Bottom of the lowest band, from local energies, in a face-centred cubic lattice with space group F4̄3m

A particle in the infinite continuum has H = −∇² + V, where

V = 10 C₁ − 2.5 C₂ + 3 C₃
C₁ = cos x cos y cos z
C₂ = cos 2x + cos 2y + cos 2z
C₃ = sin 3x sin y sin z + cyclic

Lengths are in units of a/2π and energies of (2πħ/a)²/2m, for a cube of side a. Reciprocal vectors G = (h, j, l) have integer entries that are all even or all odd, and |G|² = h² + j² + l². Bound the least energy E₀, which is measured from V's mean. “+ cyclic” adds the two images, under x → y → z → x, of all the terms before it in its sum.

Bounds are rounded outwards (lower ones down, upper ones up). Percentages come from the printed numbers.

Term by term V ≥ −(10×1 + 2.5×3 + 3×3) = −26.5, and subdividing the cell proves V ≥ v = −17.6. To improve on E₀ ≥ −17.6, write H = (∇ + ∇S)†·(∇ + ∇S) + ε, with S real and periodic. Here ε = V + ∇²S − |∇S|² is the local energy of exp(−S). The first term is nonnegative and annihilates exp(−S), so min ε ≤ E₀ ≤ max ε (Barta).

Build S from C₁, C₂ and C₃. Each symmetrized wave C below has −∇²C = tC, so its coefficient in ∇Cᵢ·∇Cⱼ is that in CᵢCⱼ times (tᵢ + tⱼ − t)/2.

wave | t | size at most
C₁ | 3 | 1
C₂ | 4 | 3
C₃ | 11 | 3
C₄ = sin x sin y sin z | 3 | 1
C₅ = cos(2x + 2y) + cos(2x − 2y) + cyclic | 8 | 6
C₆ = cos 3x cos y cos z + cyclic | 11 | 3
C₇ = cos 2x cos 2y cos 2z | 12 | 1
C₈ = sin 2x sin 2y sin 2z | 12 | 1
C₉ = cos 4x + cos 4y + cos 4z | 16 | 3
C₁₀ = sin 3x sin 3y sin z + cyclic | 19 | 3
C₁₁ = cos 4x cos 2y + cos 4x cos 2z + cyclic | 20 | 6
C₁₂ = cos 4x cos 2y cos 2z + cyclic | 24 | 3
C₁₃ = sin 4x sin 2y sin 2z + cyclic | 24 | 3
C₁₄ = sin 5x sin y sin z + cyclic | 27 | 3
C₁₅ = cos(4x + 4y) + cos(4x − 4y) + cyclic | 32 | 6
C₁₆ = cos 6x + cos 6y + cos 6z | 36 | 3
C₁₇ = cos 4x cos 4y cos 2z + cyclic | 36 | 3
C₁₈ = cos 6x cos 2y + cos 6x cos 2z + cyclic | 40 | 6
C₁₉ = cos 6x cos 2y cos 2z + cyclic | 44 | 3

C₁² = 1/8 + (1/8) C₂ + (1/16) C₅ + (1/8) C₇, so |∇C₁|² = 3/8 + (1/8) C₂ − (1/16) C₅ − (3/8) C₇
C₁C₂ = (3/2) C₁ + (1/2) C₆, so ∇C₁·∇C₂ = 3 C₁ − C₆
C₁C₃ = (3/8) C₈ + (1/8) C₁₃, so ∇C₁·∇C₃ = (3/8) C₈ − (5/8) C₁₃
C₂² = 3/2 + C₅ + (1/2) C₉, so |∇C₂|² = 6 − 2 C₉
C₂C₃ = (3/2) C₄ − C₃ + C₁₀ + (1/2) C₁₄, so ∇C₂·∇C₃ = 9 C₄ − 2 C₃ − 2 C₁₀ − 3 C₁₄
C₃² = 3/8 − (1/4) C₂ + (3/16) C₅ − (3/4) C₇ − (1/4) C₁₁ + (1/2) C₁₂ + (1/8) C₁₅ − (1/8) C₁₆ − (1/4) C₁₇ + (1/8) C₁₈ − (1/8) C₁₉, so |∇C₃|² = 33/8 − (9/4) C₂ + (21/16) C₅ − (15/4) C₇ − (1/4) C₁₁ − (1/2) C₁₂ − (5/8) C₁₅ + (7/8) C₁₆ + (7/4) C₁₇ − (9/8) C₁₈ + (11/8) C₁₉

For S = s₁C₁ + s₂C₂ + s₃C₃, ε has mean −0.375 s₁² − 6 s₂² − 4.125 s₃², and its terms include C₁ times 10 − 3 s₁ − 6 s₁s₂, C₂ times −2.5 − 4 s₂ − 0.125 s₁² + 2.25 s₃² and C₃ times 3 − 11 s₃ + 4 s₂s₃.

The coefficients 10/3, −0.625 and 3/11 would make ∇²S cancel V. Tuned for a term-by-term estimate, S = 1.2 C₁ + 0.27 C₃ gives
ε = −0.8407125 + 6.4 C₁ − 2.515975 C₂ + 0.03 C₃ − 0.00568125 C₅ + 0.813375 C₇ − 0.243 C₈ + 0.018225 C₁₁ + 0.03645 C₁₂ + 0.405 C₁₃ + 0.0455625 C₁₅ − 0.0637875 C₁₆ − 0.127575 C₁₇ + 0.0820125 C₁₈ − 0.1002375 C₁₉.
The waves add up to at most 18.203 in size, so E₀ ≥ −19.05, which is no better than v.

Tuned for the true minimum, S = 1.9 C₁ − 0.26 C₂ + 0.13 C₃ gives
ε = −1.8290625 + 7.264 C₁ − 1.873225 C₂ + 1.4348 C₃ + 0.6084 C₄ + 0.20344375 C₅ − 0.988 C₆ + 1.417125 C₇ − 0.18525 C₈ + 0.1352 C₉ − 0.1352 C₁₀ + 0.004225 C₁₁ + 0.00845 C₁₂ + 0.30875 C₁₃ − 0.2028 C₁₄ + 0.0105625 C₁₅ − 0.0147875 C₁₆ − 0.029575 C₁₇ + 0.0190125 C₁₈ − 0.0232375 C₁₉.
Subdivision proves −9.52 ≤ ε ≤ 9.1 everywhere.

Since min ε is concave in S, it can be maximized numerically, and then proved by subdivision. The listed waves join S in order of their terms' sizes in the last ε above. The shortfall is measured from the upper end of −8.763 ≤ E₀ ≤ −8.762, which Ritz's method and a Schur complement give in 784 fully symmetric functions (the ground state is positive, so it has that symmetry).

waves in S | rounded coefficients of C₁, C₂, C₃ | E₀ ≥ | relative shortfall | time
C₁, C₂ and C₃ | 1.9, −0.26, 0.13 | −9.49 | 8.3% | 3.7 s
+ C₆, C₇ | 2.7, −0.24, 0.14 | −9.04 | 3.2% | 0.5 s
+ C₄, C₅, C₁₃ | 2.7, −0.30, 0.14 | −8.98 | 2.5% | 0.7 s
+ C₈, C₉, C₁₀, C₁₄, C₁₈ | 2.2, −0.49, 0.05 | −8.92 | 1.8% | 1.0 s

The dual of the first row minimizes the energy over densities subject only to the uncertainty relation ⟨−∇²⟩ ≥ (9/4) ⟨C₁⟩²/⟨3/8 + (1/8) C₂ − (1/16) C₅ − (3/8) C₇⟩ and those for other mixtures of C₁, C₂ and C₃. These means are uncertified:

mean of | relaxed density | ground state
C₁ | −0.75 | −0.75
C₂ | 2.1 | 2.1
C₃ | −0.028 | −0.030
−∇² | 3.3 | 4.0

Second-order perturbation theory gives −10²×(1/8)/3 − 2.5²×(3/2)/4 − 3²×(3/8)/11 ≈ −6.817, which is provably too high, by about 22% of |E₀|.